Bound states of a tree with six attractive vertices and three leads

The wires are AB, AC, BD, DE, DF, FG, FH, GI, HJ, JK, JL, KM of length 1. Half-infinite leads start at A (two of them) and K. A continuous ψ has the energy ∫ψ′² + Σαψ(vertex)², with α = −1 at D and E; α = −1/2 at I, J, K and L; α = 0 at A and F; α = 1 at B, C, G and H; α = 2 at M. Count the levels λ = −κ² below the continuum, and bound them.

Bounds on λ and κ are rounded outwards (lower ones down, upper ones up), and for the supersolution κ coth κℓ is rounded down and κ/sinh κℓ up. Percentages and factors come from the printed bounds, and are rounded up.

For given vertex values, named after the vertices, the least energy is approached with ψ linear on the wires and nearly constant on the leads:

2A² + 3B² + 2C² + 2D² + 3F² + 3G² + 3H² + I²/2 + 5J²/2 + 3K²/2 + L²/2 + 3M² − 2AB − 2AC − 2BD − 2DE − 2DF − 2FG − 2FH − 2GI − 2HJ − 2JK − 2JL − 2KM
= 2(C − A/2)² + (3/2)(A − 2B/3)² + (7/3)(B − 3D/7)² + (1/2)(I − 2G)² + (G − F)² + (1/2)(L − 2J)² + 3(M − K/3)² + (7/6)(K − 6J/7)² − (5/14)(J + 14H/5)² + (29/5)(H − 5F/29)² + (53/29)(F − 29D/53)² + (380/371)(D − 371E/380)² − (371/380)E².

With two negative squares, there are exactly two negative levels.

Cutting every wire at its midpoint lowers all levels, and forcing ψ = 0 at a vertex's neighbours raises the lowest. Either way, each attractive vertex is left at the centre of a star, whose κ solves one equation.

vertex | cut star | pinned star
D | κ[3 tanh(κ/2)] = 1, κ ≤ 0.84 | unbound: Σ1/ℓ = 3 ≥ 1
E | κ[tanh(κ/2)] = 1, κ ≤ 1.544 | unbound: Σ1/ℓ = 1 ≥ 1
I, L | κ[tanh(κ/2)] = 1/2, κ ≤ 1.044 | unbound: Σ1/ℓ = 1 ≥ 1/2
J | κ[3 tanh(κ/2)] = 1/2, κ ≤ 0.586 | unbound: Σ1/ℓ = 3 ≥ 1/2
K | κ[1 + 2 tanh(κ/2)] = 1/2, κ ≤ 0.367 | unbound: Σ1/ℓ = 2 ≥ 1/2

So λ₁ ≥ −2.39. No pinned star binds, though the network does.

For given vertex values, the least energy plus κ²∫ψ² is a quadratic form. Its matrix Q has the diagonal α + κ×(leads) + Σκ coth κℓ and the off-diagonals −κ/sinh κℓ. At κ = 0.98, (κ coth κℓ, κ/sinh κℓ) is (1.301, 0.857) for ℓ = 1. Rounded down and applied to (3, 11, 2, 42, 120, 11, 4, 4, 5, 3, 2, 4, 1), Q gives

A: 4.562×3 − 0.857×(11 + 2) = 2.545
B: 3.602×11 − 0.857×(3 + 42) = 1.057
C: 2.301×2 − 0.857×3 = 2.031
D: 2.903×42 − 0.857×(11 + 120 + 11) = 0.232
E: 0.301×120 − 0.857×42 = 0.126
F: 3.903×11 − 0.857×(42 + 4 + 4) = 0.083
G: 3.602×4 − 0.857×(11 + 5) = 0.696
H: 3.602×4 − 0.857×(11 + 3) = 2.41
I: 0.801×5 − 0.857×4 = 0.577
J: 3.403×3 − 0.857×(4 + 2 + 4) = 1.639
K: 3.082×2 − 0.857×(3 + 1) = 2.736
L: 0.801×4 − 0.857×3 = 0.633
M: 3.301×1 − 0.857×2 = 1.587

Such a positive vector with no negative row (a supersolution) makes Q positive semidefinite, so λ₁ ≥ −0.9604. In general Q has one negative pivot for each level below −κ². Take the pivots from A to M.

At κ = 0.975 they are 4.55, 3.44, 2.13, 2.68, 0.024, 0.501, 2.13, 1.12, 0.140, 1.27, 2.49, 0.083, 2.52, and at 0.974 the negative one is H's −1.1, so −0.9507 ≤ λ₁ ≤ −0.9486.
At κ = 0.388 they are 2.88, 2.77, 1.68, 1.80, −0.480, 3.20, 2.80, 2.77, 0.206, 2.30, 1.57, 0.027, 0.027, and at 0.387 the negative ones are E's −0.48 and M's −0.058, so −0.15055 ≤ λ₂ ≤ −0.14976.

Against those upper bounds, κ² of the deepest cut stars overstates the binding energies by at most a factor of 2.6 and a factor of 7.3, and the supersolution, with κ set just above the numerical ground state's, overstates the first by at most 1.3%.